Spectral gap of a quantum graph with twelve vertices and twelve wires

The wires are AB, AC, AH, BD, BI, CE, CF, DF, DJ, EG, EK, FL of length 1. The Hamiltonian is −d²/dx², with ψ continuous and outgoing slopes that add up to zero at each vertex, so λ₁ = 0. Bound the gap λ₂. Then enclose the next levels.

Bounds are rounded outwards (lower ones down, upper ones up). Percentages and ratios come from the printed bounds.

Cutting AH, BI, CE, DJ, EG, EK or FL disconnects the graph, so rearrangement compares it only with an interval of the same length 12 (Nicaise): λ₂ ≥ π²/144 ≥ 0.0685.

From above, take ψ linear on each wire, with A = −2, B = −5, C = 2, D = −5, E = 9, F = −2, G = 11, H = −2, I = −6, J = −6, K = 11, L = −2.

wire | ℓ | ∫ψ′² | ∫ψ | ∫ψ²
AB | 1 | 9 | −7/2 | 13
AC | 1 | 16 | 0 | 4/3
AH | 1 | 0 | −2 | 4
BD | 1 | 0 | −5 | 25
BI | 1 | 1 | −11/2 | 91/3
CE | 1 | 49 | 11/2 | 103/3
CF | 1 | 16 | 0 | 4/3
DF | 1 | 9 | −7/2 | 13
DJ | 1 | 1 | −11/2 | 91/3
EG | 1 | 4 | 10 | 301/3
EK | 1 | 4 | 10 | 301/3
FL | 1 | 0 | −2 | 4
all | 12 | 109 | −3/2 | 1072/3

With its mean removed, λ₂ ≤ 109/(1072/3 − (−3/2)²/12) = 5232/17143 ≤ 0.3052.

On all such functions, ∫ψ′² − 0.3∫ψ² has the diagonal (2.7, 2.7, 2.7, 2.7, 2.7, 2.7, 0.9, 0.9, 0.9, 0.9, 0.9, 0.9) and the off-diagonals −1.05 for ℓ = 1. Of its pivots 2.70, 2.29, 2.22, 2.20, 2.20, 1.48, 0.353, 0.060, −3.26, 0.915, 0.040, 0.174, one is negative, so these functions' gap exceeds 0.3. The rest of a general ψ vanishes at the vertices, adds its energy without a cross term, and costs at least π². By Cauchy–Schwarz, 1/λ₂ ≤ 1/0.3 + 1/π², so λ₂ ≥ 0.2911. Dividing the wires into equal elements, the same two arguments give:

length | nodes | lower | upper | width/upper | time
1 | 12 | 0.2943 | 0.3034 | 3.0% | 3 ms
1/2 | 24 | 0.2956 | 0.2979 | 0.77% | 3 ms
1/4 | 48 | 0.29592 | 0.29649 | 0.19% | 4 ms
1/8 | 96 | 0.29600 | 0.29615 | 0.051% | 9 ms

On a wire of length ℓ, a solution of energy k² is fixed by its end values, which allows an exact count. The number of levels below k² is Σ⌊kℓ/π⌋ plus the number of negative Gaussian pivots of the vertex matrix with diagonal Σ cot kℓ and off-diagonals −1/sin kℓ.

Here every kℓ is below π, so only the pivots count.

k | pivots, A to L | count
0.54408 | 4.96, 4.21, 4.07, 4.04, 4.04, 2.71, 0.643, 0.092, −7.50, 1.65, 0.053, 0.00058 | 1
0.54409 | 4.96, 4.21, 4.07, 4.04, 4.04, 2.71, 0.643, 0.092, −7.51, 1.65, 0.053, −0.00091 | 2

The count alone gives 0.296023 ≤ λ₂ ≤ 0.296034, and its lower bound is 4.3 times the first one.

The same count encloses the next levels, here beside Friedlander's lower bound (nπ/24)² and the levels ((n − 1)π/12)² of an interval, which are no bound in general.

n | Friedlander | interval | lower | upper
3 | 0.154 | 0.274 | 0.6561 | 0.6562
4 | 0.274 | 0.617 | 0.9350 | 0.9351
5 | 0.428 | 1.10 | 1.426 | 1.427
6 | 0.616 | 1.71 | 2.467 | 2.468
7 | 0.839 | 2.47 | 2.467 | 2.468
8 | 1.09 | 3.36 | 3.900 | 3.901
9 | 1.38 | 4.39 | 4.307 | 4.308
10 | 1.71 | 5.55 | 5.876 | 5.878
11 | 2.07 | 6.85 | 7.325 | 7.327
12 | 2.46 | 8.29 | 7.856 | 7.858